8 bosons with Coulomb and linear forces in 2D

In the 2D continuum (ħ = 1), 8 bosons have H = Σ pᵢ²/2 + Σ (−1/rᵢⱼ + rᵢⱼ/10), with 28 pairs. Bound the lowest energy E at zero total momentum.

Final and intermediate bounds are rounded outwards (lower ones down, upper ones up), with their coefficients rounded in the safe direction. Gaps come from the printed numbers.

1. Hall and Post's identity. At zero total momentum Σ pᵢ² = Σ (pᵢ − pⱼ)²/8, so H is 1/4 of a sum over pairs of h = −∇² − 4/r + 0.4r.

2. A Coulomb envelope. Positive powers of r are convex in 1/r, so they lie above their tangents, and −∇² − g/r ≥ −g²/(2ℓ + 1)² at angular momentum ℓ.
Touching at r = 0.1, h ≥ −∇² + 0.08 − 4.004/r ≥ 0.08 − 4.004²/1 ≥ −15.953.
So E ≥ 7(−15.953) ≥ −111.68.

3. Local energies. If φu > 0 and Q = r(h − ε)(φu)/φ ≥ 0, then h ≥ ε at that angular momentum, by Barta's inequality. The polynomial u is the series solution of Q = 0, cut off and rounded down.
ε = −15.930, φ = exp(−4.2r): Q = −ru″ − (1 − 8.4r)u′ + (0.2 − 1.71r + 0.4r²)u.
Then u = 1 + 0.2r gives Q ≥ 0.01r + 0.058r² + 0.08r³ ≥ 0.
Hence E ≥ 7(−15.930) = −111.51.

4. A trial state. With all 8 in exp(−r²/2), the relative motion has the oscillator energy 7, half of it kinetic, and Σ⟨1/rᵢⱼ⟩ = 28·√(π/2) ≥ 35.092 and Σ⟨rᵢⱼ⟩ = 28·√(π/2) ≤ 35.093.

5. The upper bound. Stretching that state by t gives ⟨H⟩ ≤ 7/(2t²) − 35.092/t + 3.5093t. At t = 0.2, E ≤ −87.25.

Result: −111.51 ≤ E ≤ −87.25. Relative to the trial state's kinetic energy, (7/2)/0.2² = 87.5, the gaps are 27.9% (Coulomb envelope) and 27.7% (last polynomial). The pair's numerical solution, which guided each ε, would give −111.30 (uncertified).

Second case. 8 bosons have H = Σ pᵢ²/2 + Σ (−1/rᵢⱼ + rᵢⱼ/4), with 28 pairs.

1. Hall and Post's identity. At zero total momentum Σ pᵢ² = Σ (pᵢ − pⱼ)²/8, so H is 1/4 of a sum over pairs of h = −∇² − 4/r + r.

2. A Coulomb envelope.
Touching at r = 0.1, h ≥ −∇² + 0.2 − 4.01/r ≥ 0.2 − 4.01²/1 ≥ −15.881.
So E ≥ 7(−15.881) ≥ −111.17.

3. Local energies.
ε = −15.80, φ = exp(−4.4r): Q = −ru″ − (1 − 8.8r)u′ + (0.4 − 3.56r + r²)u.
Then u = 1 + 0.4r gives Q ≥ 0.12r − 0.424r² + 0.4r³ ≥ 0, as 0.424² ≤ 4·0.12·0.4.
Hence E ≥ 7(−15.80) = −110.6.

4. A trial state. As in the last case.

5. The upper bound. Stretching that state by t gives ⟨H⟩ ≤ 7/(2t²) − 35.092/t + 8.7733t. At t = 0.198, E ≤ −86.21.

Result: −110.6 ≤ E ≤ −86.21. Relative to the trial state's kinetic energy, (7/2)/0.198² ≈ 89.3, the gaps are 28.0% (Coulomb envelope) and 27.3% (last polynomial). The pair's numerical solution would give −110.26 (uncertified).

Third case. 8 bosons have H = Σ pᵢ²/2 + Σ (−1/rᵢⱼ + rᵢⱼ), with 28 pairs.

1. Hall and Post's identity. At zero total momentum Σ pᵢ² = Σ (pᵢ − pⱼ)²/8, so H is 1/4 of a sum over pairs of h = −∇² − 4/r + 4r.

2. A Coulomb envelope.
Touching at r = 0.1, h ≥ −∇² + 0.8 − 4.04/r ≥ 0.8 − 4.04²/1 ≥ −15.53.
So E ≥ 7(−15.53) ≥ −108.8.

3. Local energies.
ε = −15.11, φ = exp(−4.7r): Q = −ru″ − (1 − 9.4r)u′ + (0.7 − 6.98r + 4r²)u.
Then u = 1 + 0.7r gives Q ≥ 0.09r − 0.886r² + 2.8r³ ≥ 0, as 0.886² ≤ 4·0.09·2.8.
Hence E ≥ 7(−15.11) ≥ −105.8.

4. A trial state. As in the last case.

5. The upper bound. Stretching that state by t gives ⟨H⟩ ≤ 7/(2t²) − 35.092/t + 35.093t. At t = 0.19, E ≤ −81.0.

Result: −105.8 ≤ E ≤ −81.0. Relative to the trial state's kinetic energy, (7/2)/0.19² ≈ 97.0, the gaps are 28.7% (Coulomb envelope) and 25.6% (last polynomial). The pair's numerical solution would give −105.1 (uncertified).